Stability against breakup of charges (+3, +2, −1, −2, −2) of masses (∞, 1.5, 1, 1, 1) in a plane

Five point charges move in a continuous plane, with H = Σ pᵢ²/2mᵢ + Σᵢ<ⱼ qᵢqⱼ/rᵢⱼ and ħ = 1. Particles 1 to 5 have charges +3, +2, −1, −2, −2 and masses ∞, 1.5, 1, 1, 1. E is the bottom of the spectrum, with identical particles symmetric in space. Labels such as 13 name groups of particles. Is there a bound state, and by how much?

All bounds are rounded outwards (lower ones down, upper ones up), with T rounded up. Percentages come from the printed numbers and, except the first trial function's, are rounded down.

By the HVZ theorem the continuum starts at the lowest breakup into two fragments. A trial energy proves binding only against lower bounds on those. A fragment with no attraction counts as 0, and a pair with attraction −g/r and ν = 1/mᵢ + 1/mⱼ has −2g²/ν. Triples are bounded below by a verified local energy (Barta) or by their pairs, and quadruples by a splitting into triples. Upper bounds come from Gaussians or from their own breakups. Rounded outwards:
13: g = 3, ν = 1, energy −18
14, 15: g = 6, ν = 1, energy −72
23: g = 2, ν = 5/3, energy −4.8
24, 25: g = 4, ν = 5/3, energy −19.2
123: [−18.027, −18.000], not shown to be below its pair 13
124, 125: [−72.111, −72.000], not shown to be below its pair 14
134, 135: [−75.478, −75.216], at least 4.4% below its pair 14
145: [−97.611, −97.146], at least 34% below its pair 14
234, 235: [−19.251, −19.200], not shown to be below its pair 24
245: [−21.616, −21.436], at least 11% below its pair 24
1234, 1235: [−78.438, −76.800]
1245: [−118.157, −107.900]
1345: [−98.411, −97.146]
2345: [−22.402, −21.436]

The breakups, up to symmetry, are:
fragments | their charges | energy
1245 + 3 | +1, −1 | [−118.157, −107.900]
145 + 23 | −1, +1 | [−102.411, −101.946]
1345 + 2 | −2, +2 | [−98.411, −97.146]
134 + 25 | 0, 0 | [−94.678, −94.416]
234 + 15 | −1, +1 | [−91.251, −91.200]
1234 + 5 | +2, −2 | [−78.438, −76.800]
124 + 35 | +3, −3 | [−72.111, −72.000]
245 + 13 | −2, +2 | [−39.616, −39.436]
2345 + 1 | −3, +3 | [−22.402, −21.436]
123 + 45 | +4, −4 | [−18.027, −18.000]
345 + 12 | −5, +5 | 0
The lowest is 1245 + 3. If the lowest breakup has oppositely charged fragments, their 1/r tail binds them. So it's enough to get below the breakups whose fragments aren't oppositely charged, which lie at or above −94.678 (134 + 25). The fragments 1245 + 3 already do, so the system is bound whatever a trial function gives.

A first trial function is exp(−Σ aᵢⱼrᵢⱼ²), with a₁₃ = 0.63, a₁₄ = a₁₅ = 33, a₂₃ = 1.1, a₂₄ = a₂₅ = 1.3 and the rest zero. Its kinetic energy is Σaν ≈ (0.63 × 1 + 2 × 33 × 1 + 1.1 × 5/3 + 2 × 1.3 × 5/3) ≈ 72.8. Each ⟨1/r⟩ is √(2π/Ω), where Ω is the pair's resistance in a network of conductances aᵢⱼ: Ω₁₂ = 0.3446, Ω₁₃ = 0.7173, Ω₁₄ = Ω₁₅ = 0.02965, Ω₂₃ = 0.6237, Ω₂₄ = Ω₂₅ = 0.3481, Ω₃₄ = Ω₃₅ = 0.7304, Ω₄₅ = 0.05831. The potential energy is 6 × 4.270 − 3 × 2.960 − 12 × 14.56 − 2 × 3.174 − 8 × 4.249 + 4 × 2.933 + 4 × 10.38 ≈ −145.1. The total, about −72.3, is 39% short of −118.157.

Sums of such Gaussians, symmetrized and with every aᵢⱼ locally optimized as a random search adds terms, under a growing cap on their widths, give in ball arithmetic the upper bounds U. Margins are relative, and rounded down.
Gaussians | U | margin below −118.157 | below −107.900 (no proof) | seconds
1 | −85.9 | −27.4% | −20.4% | 0.03
4 | −103.1 | −12.8% | −4.45% | 0.2
12 | −108.3 | −8.35% | 0.370% | 0.9
35 | −110.229 | −6.71% | 2.15% | 2.9
100 | −110.706 | −6.31% | 2.60% | 8.4
300 | −110.802 | −6.23% | 2.68% | 43

The system is bound, as argued above. But U doesn't get below −118.157, so no least binding energy is proved. A separate splitting of H into triples gives E ≥ −131.33, so the binding energy is at most 23.5.

In the last trial state (⟨1/r⟩ is rounded so as to raise the energy, and ⟨r⟩ is uncertified):
pairs | qᵢqⱼ | ⟨1/r⟩ | ⟨r⟩ | ⟨r⟩ of the pair alone
12 | +6 | 5.9595 | 0.240 | –
13 | −3 | 4.9090 | 0.416 | 0.167
14, 15 | −6 | 18.928 | 0.115 | 0.0833
23 | −2 | 4.5077 | 0.435 | 0.417
24, 25 | −4 | 7.4734 | 0.241 | 0.208
34, 35 | +2 | 4.0456 | 0.439 | –
45 | +4 | 9.2806 | 0.178 | –
Its potential energy is thus V ≤ −221.60, and its kinetic energy is found to be T ≤ 12.842/m₂ + 3.8103/m₃ + 49.216/m₄ + 49.216/m₅. For other masses the same state, best dilated, gives E ≤ −V²/(4T). That proves binding if it's below each breakup whose fragments don't have opposite charges, since a 1/r tail binds any that do. For a fragment of three or more, lighter particles keep the lower bound, and ones f times as heavy at worst multiply it by f. For example:
change | T | E ≤ | those breakups ≥ | verdict
m₂ × 0.8 | 112.95 | −108.69 | −92.94 (134 + 25) | bound
m₂ × 1.25 | 109.10 | −112.52 | −96.35 (134 + 25) | bound
m₃ × 0.8 | 111.76 | −109.84 | −94.68 (134 + 25) | bound
m₃ × 1.25 | 110.05 | −111.55 | −113.55 (134 + 25) | undecided
m₄ × 0.8 | 123.11 | −99.72 | −94.68 (134 + 25) | bound
m₄ × 1.25 | 100.97 | −121.58 | −113.55 (134 + 25) | bound
m₄ and m₅ × 0.8 | 135.42 | −90.65 | −92.18 (134 + 25) | undecided
m₄ and m₅ × 1.25 | 91.118 | −134.73 | −116.17 (134 + 25) | bound